A bulk exciton with Rashba coupling in both bands

In effective atomic units, H = ½p² + 0.75(σ_xp_y − σ_yp_x) + 0.4(τ_xp_y − τ_yp_x) − 1/r describes the relative motion at zero total momentum, with Pauli matrices σ and τ for the two carriers and no exchange. Enclose E, the lowest level with J_z = L_z + (σ_z + τ_z)/2 = 2 and odd parity in z, in the 3D continuum.

Bounds are rounded outwards (lower ones down, upper ones up). Gaps and percentages come from the printed numbers.

Without the attraction, H₀ has the lowest band ½p² − √((1.15p_y)² + (1.15p_x)²). Its minimum is at |p| = 1.15, where the energy is E₀ = −1.15²/2 = −0.66125.

Absorbing the coupling into a matrix gauge field costs at most (1.3225 + 1.3225)/2, so the diamagnetic inequality in z > 0 gives E ≥ −0.125 − 1.3225 = −1.4475. Giving 0.11p² to the attraction puts its lowest level in this sector, n = 3, at −(1/18)/0.22. Then the band of H₀ − 0.11p² starts at −1.15²/1.56 = −529/624. Together, E ≥ −1.1003. From above, the trial function r² e^(−λr) with nℓ, m, spin = 3d, 1, ↑↑ has ⟨H⟩ = 0.5λ² − (1/3)λ, and λ = 0.33 gives E ≤ −0.0555.

To prove E ≥ ε, show that H − ε has no negative eigenvalue. For a share t of the kinetic energy, write H − ε = [t(p² + λ²)/2 − 1/r] + W. The bracket is diagonal in the Sturmians, which are Coulomb functions with the common exponent λ and ⟨1/r⟩ = 1. Its entries are tλn − 1, with n = radial nodes + ℓ + 1, so only the first few are negative. If W ≥ 0, then W ≥ WP(PWP)⁻¹PW for any projector P (Aronszajn), and with P on a few Sturmians that leaves a finite matrix. For one function φ, with w = ⟨s, Wφ⟩ on each Sturmian s, the determinant changes sign, so that one negative eigenvalue is lifted, if ⟨φ, Wφ⟩ + Σw²/(tλn − 1) < 0. Sturmians left out of a table have w = 0.

Take t = 0.18, λ = 1.5 and ε = −1.01. Then the band of H₀ − 0.09p² starts at −1.15²/1.64 = −529/656. That is at least ε + tλ²/2 = −0.8075, so W ≥ 0. For the single Sturmian φ with nℓ, m, spin = 3d, 1, ↑↑,
  Wφ = [3.69/r − 0.115 + 0.75(σ_xp_y − σ_yp_x) + 0.4(τ_xp_y − τ_yp_x)]φ.
The table has each operator's element between s and φ at λ = 1. By scaling, w is their sum with the weights −0.115/1.5 ≈ −0.076667, 0.75 and 0.4, plus 3.69 for s = φ.
s (nℓ, m, spin) | overlap | σ_xp_y − σ_yp_x | τ_xp_y − τ_yp_x | w | tλn − 1 | w²/(tλn − 1)
3d, 1, ↑↑ | 3 | 0 | 0 | 3.460 | −0.19 | −63.01
4d, 1, ↑↑ | −√6/2 | 0 | 0 | 0.09390 | 0.08 | 0.1102
4f, 2, ↑↓ | 0 | 0 | −√6 | −0.9798 | 0.08 | 12.00
4f, 2, ↓↑ | 0 | −√6 | 0 | −1.837 | 0.08 | 42.18
The last column and ⟨φ, Wφ⟩ = 3.460 add up to −5.3 < 0. That lifts the bracket's only negative entry, so E ≥ −1.01.

Now P takes all Sturmians with n ≤ N. The upper bound is Rayleigh–Ritz's in the same shells, with its own λ, and both are checked in interval arithmetic.
N | functions | λ | t | lower | upper | gap/binding | seconds, given λ
3 | 1 | 1.4 | 0.2 | −1.03 | −0.05 | 6.8 | 0.008
4 | 4 | 1.4 | 0.17 | −0.97 | −0.39 | 4.0 | 0.008
5 | 9 | 1.4 | 0.14 | −0.92 | −0.65 | 1.9 | 0.008
7 | 25 | 1.4 | 0.113 | −0.860 | −0.760 | 0.69 | 0.01
9 | 49 | 1.2 | 0.114 | −0.830 | −0.790 | 0.28 | 0.02
12 | 100 | 1.2 | 0.102 | −0.8107 | −0.8031 | 0.053 | 0.03
16 | 196 | 1.2 | 0.099 | −0.80622 | −0.80568 | 0.0037 | 0.04
22 | 400 | 1.2 | 0.099 | −0.8059109 | −0.8059036 | 5.0e-5 | 0.2
27 | 625 | 1.2 | 0.099 | −0.80590723 | −0.80590706 | 1.2e-6 | 0.5
λ and t are only roughly tuned in each row, so a row can do worse than an earlier bound. The binding energy obeys 0.14465706 ≤ E₀ − E ≤ 0.14465723, and relative gaps use its lower end. The earlier lower bounds fall short of the best upper one by 444% (diamagnetic inequality), 204% (shared kinetic energy) and 141% (one-function projection).

Perturbation theory from −1/18 adds −1.445 (ℓ = 3) at second order. Its total, −1.501, is below the best lower bound by 481% of the binding energy.

Keeping only the lowest angular momenta, at N = 16 and the same λ, with t searched afresh:
max ℓ | its weight in ψ at N = 27 (uncertified) | lower | upper
2 | 0.0897 | −1.03 | −0.05
3 | 0.2269 | −0.98 | −0.41
4 | 0.2242 | −0.92 | −0.67
5 | 0.1641 | −0.886 | −0.729
6 | 0.1205 | −0.857 | −0.769

The best Ritz function's moments (uncertified), with the first trial's in brackets, are ⟨1/r⟩ ≈ 0.236 (0.110), ⟨r⟩ ≈ 4.94 (10.6), ⟨σ_xp_y − σ_yp_x⟩ ≈ −1.20 (0), ⟨τ_xp_y − τ_yp_x⟩ ≈ −1.20 (0), ⟨σ_z⟩ ≈ 0.0161 (1.00) and ⟨σ·τ⟩ ≈ 1.00 (1.00).

Varying a factor on the coupling:
factor | E₀ | binding at least | at most
0.3 | −0.05951 | 0.08733 | 0.08734
0.7 | −0.3240 | 0.12568 | 0.12569
1 | −0.66125 | 0.14465 | 0.14466
1.4 | −1.296 | 0.16216 | 0.16247

The sector's lowest level of H + g(σ_xp_y − σ_yp_x) is concave in g, and its slope is the mean ⟨σ_xp_y − σ_yp_x⟩. So the chords between lower bounds at ±g and E ≤ −0.80590706 enclose that mean.
g | lower at g | lower at −g | mean ≥ | ≤
0.2 | −1.06446296 | −0.58563314 | −1.30 | −1.10
0.02 | −0.83003328 | −0.78216410 | −1.207 | −1.187
0.002 | −0.80830260 | −0.80351570 | −1.1978 | −1.1956